Barta's bound for the XXZ model on a 15-site fragment of the honeycomb lattice

For 15 spins 1/2, H = Σ (SᵢˣSⱼˣ + SᵢʸSⱼʸ + 0.5 SᵢᶻSⱼᶻ) over 17 bonds: 1–3, 2–3, 2–4, 3–5, 4–7, 5–6, 5–8, 6–9, 7–8, 7–10, 8–11, 9–12, 10–13, 11–12, 11–14, 13–14, 14–15. Bound the lowest energy E with total Sᶻ = 1/2, and the step from E to the lowest energy with Sᶻ = 3/2.

Bounds are rounded outwards (lower ones down, upper ones up) unless marked “about”, and the stars' minima are rounded down. Errors and the step's range come from the printed bounds.

Rotating the sublattice {3,4,6,8,10,12,14} by π about z (Marshall) makes every exchange element −1/2, so E ≥ min Hψ/ψ for any ψ > 0 on the 6435 configurations with 7 spins down. If a counts antiparallel bonds, ψ = 1 has Hψ/ψ = 2.125 − 0.75a. As a is at most 17 and averages 17×2×7×8/(15×14) = 136/15, −10.625 ≤ E ≤ −4.675.

Take ψ = tᵃ with t = 1.29. Exchanging an antiparallel bond's spins adds −½t^(the change in a) to the diagonal energy. The worst configuration at each a:
a | configurations | down spins of the worst | Hψ/ψ
17 | 1 | {3,4,6,8,10,12,14} | −2.125 − ½(6t⁻² + 6t⁻³ + 5t⁻⁴) ≥ −6.229
16 | 2 | {1,2,5,7,9,11,13} | −1.875 − ½(t⁻¹ + 6t⁻² + 5t⁻³ + 4t⁻⁴) ≥ −5.953
15 | 13 | {1,2,6,8,10,12,14} | −1.625 − ½(2 + 3t⁻¹ + 6t⁻² + 2t⁻³ + 2t⁻⁴) ≥ −6.418
14 | 67 | {3,4,5,9,10,11,14} | −1.375 − ½(4 + 6t⁻¹ + 4t⁻²) ≥ −6.903
13 | 157 | {3,4,5,6,10,12,14} | −1.125 − ½(t⁴ + 2 + 4t⁻¹ + 5t⁻² + t⁻³) ≥ −6.796
12 | 461 | {3,4,5,6,10,11,14} | −0.875 − ½(2t² + t + 3 + 4t⁻¹ + 2t⁻²) ≥ −6.836
11 | 852 | {2,3,6,10,11,12,14} | −0.625 − ½(t⁴ + t² + t + 4 + 2t⁻¹ + 2t⁻²) ≥ −6.863
10 | 1140 | {1,4,6,7,9,11,14} | −0.375 − ½(t³ + 2t² + 2t + 4 + t⁻¹) ≥ −6.791
9 | 1213 | {1,4,7,8,9,11,14} | −0.125 − ½(t⁴ + t³ + 2t² + 2t + 2 + t⁻²) ≥ −6.838
8 | 1087 | {2,3,5,8,10,11,12} | 0.125 − ½(t⁴ + t³ + 4t² + 1 + t⁻¹) ≥ −6.549
7 | 803 | {2,3,5,8,11,13,14} | 0.375 − ½(t⁴ + 2t³ + 4t²) ≥ −6.485
6 | 441 | {1,4,7,8,9,11,12} | 0.625 − ½(2t⁴ + t³ + 3t²) ≥ −5.714
5 | 153 | {2,4,7,8,9,11,12} | 0.875 − ½(2t⁴ + 2t³ + t²) ≥ −4.873
4 | 37 | {1,2,3,4,13,14,15} | 1.125 − ½(2t⁴ + t³ + t²) ≥ −3.550
3 | 8 | {1,2,3,4,7,10,13} | 1.375 − ½(2t⁴ + t³) ≥ −2.468
So E ≥ −6.903. Raising t worsens the row a = 11, and lowering it a = 14. Numerically, those values of a hold 19% and 13% of the true state's weight.

For comparison, a star of d bonds with Sᶻ = m has its lowest level at −Δ/4 − ½√((d+1)²/4 + (Δ² − 1)m²) if |m| ≤ (d − 1)/2, where Δ = 0.5 is the zz coupling. Its polarized states, at Δd/4, lie higher. H is the sum of the stars of 2 and 3 bonds around {3,4,6,8,10,12,14}, with the minima −0.125 − ½√(1.5² − 0.75×0.5²) and −0.125 − 4/4, so E ≥ −4×0.844 − 3×1.125 = −6.751.

The eigenvector certifies −5.95152 ≤ E ≤ −5.95151. Barta's and Rayleigh's bounds, each optimized, with parameters counted after symmetry and errors relative to that upper end:
  tᵃ (1 parameter): −6.886 (16%) and −5.718 (3.9%)
  a factor per bond and site (17 parameters, 0.1 s): −6.523 (9.6%) and −5.808 (2.4%)
  + pairs at distance 2 (31 parameters, 0.2 s): −6.327 (6.3%) and −5.897 (0.92%)
  + all pairs (56 parameters, 0.7 s): −6.171 (3.7%) and −5.930 (0.36%)
Rayleigh's best t is about 1.400, and at its unrounded value Barta's bound is about −8.2.

With 6 spins down, such functions give [−5.836, −5.617]. So by them alone the step lies between −5.836 + 5.93 = 0.094 and −5.617 + 6.171 = 0.554. That sector's eigenvector certifies [−5.62883, −5.62882], and the two eigenvectors narrow the difference to [0.32268, 0.3227].